Moment hierarchy for the spin-1/2 Heisenberg model on the Cairo pentagonal lattice, J = (1, 1)

Spins 1/2 sit on the infinite Cairo pentagonal lattice (the dual of the tiling 3².4.3.4). Its 2D cell has six sites (A1, A2, B1 to B4), and B2(0,−1) is B2 shifted by (0,−1) cells. Each cell's ten bonds form two symmetry classes:
class 1, J₁ = 1: A1–B1, A1–B2(0,−1), A1–B3, A1–B4, A2–B1(1,0), A2–B2, A2–B3, A2–B4(1,1) (making a connected net)
class 2, J₂ = 1: B1–B2, B3–B4(1,0) (making dimers)
H = Σ J Sᵢ·Sⱼ counts each bond once, with ħ = 1. Bound the ground-state energy per site, e.

Bounds and proved ranges are rounded outwards (lower ends down, upper ends up), and a tiny safety margin can shift even round values. Gaps and percentages come from the printed numbers.

Let c₁, c₂ be the means of ⟨S·S⟩ over each class. Then e = (4/3)c₁ + (1/3)c₂. Squares give a first bound. Their four-spin terms cancel by S×S = iS, and an unbonded pair is given its extreme S·S.
Let S be A1's spin, and L₁ the sum over B1, B2(0,−1), B3, B4. For U = −3S − 0.5 L₁ + iS×L₁ and V = 1.5 + S·L₁,
  0 ≤ U†·U + V² = 9 + 10S·L₁ + L₁².
On average S·L₁ = 4c₁ and L₁² ≤ 6, so 40c₁ ≥ −15.
Let S be B1's spin, and L₁ the sum over A1, A2(−1,0) and L₂ the spin of B2. For U = −2.2 S − 0.4 L₁ − 0.5 L₂ + iS×(0.8 L₁ + L₂) and V = 1.1 + S·(0.8 L₁ + L₂),
  0 ≤ U†·U + V² = 4.84 + 5.76 S·L₁ + 6.8 S·L₂ + 0.64 L₁² + 1.6 L₁·L₂ + L₂².
On average S·L₁ = 2c₁, S·L₂ = c₂, L₁² ≤ 2, L₁·L₂ ≤ 0.5 and L₂² = 0.75, so 11.52 c₁ + 6.8 c₂ ≥ −7.67.
Multiplying by 0.01922 and 0.04902 and adding gives e ≥ −0.66429 + R, with the remainder R = −0.00018 c₁ − 0.000003 c₂ (rounded away from zero). Since c₁ ≤ 1/4 and c₂ ≤ 1/4, R ≥ −0.00005. So e ≥ −0.6644.

Any state bounds e from above. These repeat a unit along the given cell vectors, perhaps with commuting or disjoint gates on top, so that interval arithmetic can evaluate them on the infinite lattice.
optimized unit | repeated by | e ≤
twelve unentangled spins | (1,1) (1,−1) | −0.3190
twelve spins with 20 commuting gates exp(−iθSᶻSᶻ), one a bond, in local axes | (1,1) (1,−1) | −0.4587
one 14-site and one 10-site cluster | (2,−2) (1,1) | −0.4487
one 14-site and one 10-site cluster joined by three 4-site and four 3-site gates | (2,−2) (1,1) | −0.4835

The matrix ⟨P†Q⟩ over any list of operators is positive semidefinite in every state. A ground state averaged over symmetries keeps its energy, so entries can be equated under translations and 8 point operations, and many vanish or coincide by spin symmetries and time reversal. Optimizing over the remaining entries, or moments, is a semidefinite program, whose dual certificate is verified in interval arithmetic. Lists are centred on A1 and B1, with 1 included, and reach is the sum of an operator's sites' distances from the centre, in bonds. For example, with A1, B1, B3 as sites 0 to 2, the matrix's real part, summed over components, includes
P \ Q | S₀ | S₁ | S₂ | iS₀×S₁ | iS₀×S₂
S₀ | 3/4 | c₁ | c₁ | −c₁ | −c₁
S₁ | c₁ | 3/4 | ⟨S₁·S₂⟩ | c₁ | 0
S₂ | c₁ | ⟨S₁·S₂⟩ | 3/4 | 0 | c₁
iS₀×S₁ | −c₁ | c₁ | 0 | 3/8 − (1/2)c₁ | (1/2)⟨S₁·S₂⟩
iS₀×S₂ | −c₁ | 0 | c₁ | (1/2)⟨S₁·S₂⟩ | 3/8 − (1/2)c₁

rung | operators added (how many at each centre) | moments | e ≥ | relative gap to −0.4835 | uncertified c₁, c₂ | seconds
1 | Sᵢ to reach 1 (5+4) | 6 | −1.2501 | 159% | −0.75, −0.75 | <0.1
2 | Sᵢ to reach 5 (61+59) | 102 | −0.9572 | 98% | −0.53, −0.75 | <0.1
3 | Sᵢ·Sⱼ on bonds to reach 6 (32+31) | 175 | −0.7122 | 47% | −0.39, −0.56 | <0.1
4 | Sᵢ×Sⱼ on bonds to reach 6 (32+31) | 320 | −0.5792 | 20% | −0.32, −0.46 | 0.2
5 | rank-2 SᵢSⱼ on bonds to reach 6 (32+31) | 320 | −0.5792 | 20% | −0.32, −0.46 | 0.2
6 | products of spins two steps apart to reach 3 (66+51) | 808 | −0.5701 | 18% | −0.32, −0.44 | 0.7
7 | three-spin products to reach 3 (56+44) | 1315 | −0.5441 | 13% | −0.30, −0.42 | 2
8 | Sᵢ·Sⱼ on bonds to reach 9 (80+78); Sᵢ×Sⱼ on bonds to reach 12 (124+124); rank-2 SᵢSⱼ on bonds to reach 9 (80+78); products of spins two steps apart to reach 6 (258+237); three-spin products to reach 6 (152+144) | 6968 | −0.5367 | 11% | −0.30, −0.41 | 98
Rank 2 is the symmetric traceless part of the tensor product, and pairs two steps apart get all three products. Three-spin products live on connected triples, as Sᵢ(Sⱼ·Sₖ) and Sᵢ·(Sⱼ×Sₖ). The levels of a three-arm star require 2c₁ + c₂ ≥ −1.25, but rungs 1, 2 and 3 have −2.25, −1.81 and −1.34. Rung 4 has −1.10.

Starting from rung 7's −0.5441, each group of operators is either dropped or extended by one shell, and the extensions' gains were used to choose rung 8:
operators | e ≥ if dropped | next reach (how many) | moments | e ≥ if extended
Sᵢ | −0.5498 | 6 (85+84) | 1601 | −0.5440
Sᵢ·Sⱼ on bonds | −0.5474 | 7 (52+49) | 1429 | −0.5439
Sᵢ×Sⱼ on bonds | −0.5517 | 7 (52+49) | 1542 | −0.5420
rank-2 SᵢSⱼ on bonds | −0.5441 | 7 (52+49) | 1656 | −0.5441
products of spins two steps apart | −0.5512 | 4 (114+108) | 1828 | −0.5429
three-spin products | −0.5701 | 5 (104+96) | 2391 | −0.5419
Dropping three-spin products costs most, 0.026 or 43% of that rung's gap. Adding Sᵢ·Sⱼ on bonds gained 0.245 at first, but only 0.0033 of that is lost by dropping them now.

Rung 8 raises the −0.6644 worked out above to −0.5367, with a separate certificate that isn't printed. So −0.5367 ≤ e ≤ −0.4835, which is 0.1645 to 0.2177 below the unentangled state's −0.3190. Diagonalizing 12 sites with periods (1,1) (1,−1) gives an uncertified −0.5330. Minimizing and maximizing a mean under rung 7 and e ≤ −0.4835 bounds it too.
symmetry-averaged mean | rung 8, uncertified | best trial state | proved range
c₁ | −0.299 | −0.252 | −0.345 to −0.204
c₂ | −0.413 | −0.444 | −0.632 to −0.071
S·S on A1–B2 (2 steps) | 0.098 | not run | −0.089 to 0.187
S·S on A1–A2 (2 steps) | 0.047 | not run | −0.142 to 0.188
S·S on A1–B1(1,0) (3 steps) | 0.028 | not run | ≥ −0.298
S·S on A1–A1(1,0) (3 steps) | −0.085 | not run | ≥ −0.459
S·S on A1–B1(−1,0) (4 steps) | 0.075 | not run | not run

At other values of the spin S, rung 7 and a state with commuting gates, its repeating unit and angles chosen afresh for each row, give these bounds, beside the rung's uncertified means, all divided by S²:
S | e/S² ≥ | e/S² ≤ | relative gap | c₁ | c₂ | S·S on A1–B2
1 | −1.7353 | −1.5429 | 12% | −0.97 | −1.32 | 0.50
3/2 | −1.5725 | −1.4513 | 8.4% | −0.88 | −1.19 | 0.54
2 | −1.4932 | −1.4065 | 6.2% | −0.84 | −1.13 | 0.57
5/2 | −1.4467 | −1.3799 | 4.8% | −0.81 | −1.10 | 0.60
3 | −1.4164 | −1.3624 | 4.0% | −0.79 | −1.08 | 0.61